Seven quantum particles joined as a tree with four leaves: bounds from springs

Seven distinguishable particles of mass 1 move in the three-dimensional continuum at zero total momentum. They are bonded along 12, 23, 24, 25, 36, 67, and H = Σpᵢ²/2mᵢ + Σ_bonds v(r), with ħ = 1. Bound the ground-state energy E for v = ln r and v = r.

Bounds are rounded outwards (lower ones down, upper ones up), and the constants in their formulas in the safe direction. Percentages come from the printed numbers.

If the kinetic energy is at least Σap², with each p conjugate to its bond, then E is at least the sum of the lowest levels e(a) of ap² + v. The naive split divides each particle's 1/2m equally among its bonds. Any springs kr²/2 on the bonds give a split that wastes nothing: if their ground state has ⟨r²⟩ = (3/2)D on a bond, then a = kD²/2 and p = Σₗ⟨rₗ·r⟩pₗ/⟨r²⟩ (optimized Hall–Post). In the tables D, a and e are rounded down in turn, and sums count each bond of a row. For k = 1 the normal modes' z = ω² solve (z − 1)²(z⁴ − 10z³ + 31z² − 32z + 7) = 0, and are 0.296, 1, 1, 1.49, 3.12, 5.10, so Σω = ΣD ≈ 7.79.
bonds | naive a | D | a
12, 24, 25 | 1/2 + 1/8 = 5/8 | 1.305886 | 0.852669
23 | 1/8 + 1/4 = 3/8 | 1.223775 | 0.748812
36 | 1/4 + 1/4 = 1/2 | 1.288719 | 0.830398
67 | 1/4 + 1/2 = 3/4 | 1.357586 | 0.921519

For v = ln r, scaling gives e(a) ≥ 1.04433 + (ln a)/2. The best springs obey k ∝ 1/D, solved by iteration (0.05 s) and rounded.
bond | naive e | e at k = 1 | tuned k | D | a | e
12 (×3) | 0.8093 | 0.96463 | 0.89 | 1.38206 | 0.84998 | 0.96305
23 | 0.5539 | 0.89969 | 1 | 1.23343 | 0.76067 | 0.90755
36 | 0.6977 | 0.95140 | 0.92 | 1.34342 | 0.83019 | 0.95127
67 | 0.9004 | 1.00346 | 0.83 | 1.48608 | 0.91650 | 1.00073
Summing over bonds gives E ≥ 4.5799 (naive), 5.74844 (k = 1) and 5.74870 (tuned k). Parabolas α + 0.293 kr²/2 that touch v lie above it, so envelope theory gives Σα + (3/2)Σω ≤ 0.9925 + 11.0895 × √0.293, and E ≤ 6.9952. A Gaussian with variances sD has ⟨H⟩ ≤ 2.7724/s + 3 ln s + 3.1249, so E ≤ 5.8883 at s = 0.924. Write it as exp(−ρ²/4s). Any function of this hyperradius ρ sees at most −0.61609∇² + 6 ln ρ − 5.3764 in 18 dimensions, the operator that reproduces those terms, so E ≤ 5.8607. On a tree, a product of two-body ground states has no cross terms, so E ≤ 6 e(1) ≤ 6.2661, as e(1) ≤ 1.04434.
Thus 5.74870 ≤ E ≤ 5.8607. Relative to ⟨T⟩ = 3, the three splits fall short by 43%, 3.7% and 3.7%, and the envelope misses by 38%. Tuning the springs closes under 1% of the gap left at k = 1.

For v = r, scaling gives e(a) ≥ 2.3381 a^(1/3). The best springs obey k ∝ 1/√D, solved by iteration (0.05 s) and rounded.
bond | naive e | e at k = 1 | tuned k | D | a | e
12 (×3) | 1.999 | 2.21712 | 0.96 | 1.332093 | 0.851746 | 2.21632
23 | 1.686 | 2.12318 | 1 | 1.227218 | 0.753032 | 2.12716
36 | 1.855 | 2.19764 | 0.97 | 1.308255 | 0.830092 | 2.19737
67 | 2.124 | 2.27526 | 0.94 | 1.399081 | 0.919990 | 2.27400
Summing over bonds gives E ≥ 11.662 (naive), 13.24744 (k = 1) and 13.24749 (tuned k). Parabolas α + 0.665 kr²/2 that touch v lie above it, so envelope theory gives Σα + (3/2)Σω ≤ 4.677 + 11.472 × √0.665, and E ≤ 14.033. A Gaussian with variances sD has ⟨H⟩ ≤ 2.86793/s + 11.0059 √s, so E ≤ 13.286 at s = 0.648. Functions of its hyperradius see at most −0.637318∇² + 2.63038 ρ in 18 dimensions, so E ≤ 13.278. On a tree, a product of two-body ground states has no cross terms, so E ≤ 6 e(1) ≤ 14.029, as e(1) ≤ 2.33811.
Thus 13.24749 ≤ E ≤ 13.278. Relative to the best upper bound, the three splits fall short by 12%, 0.23% and 0.23%, and the envelope misses by 5.7%. Tuning the springs closes under 1% of the gap left at k = 1.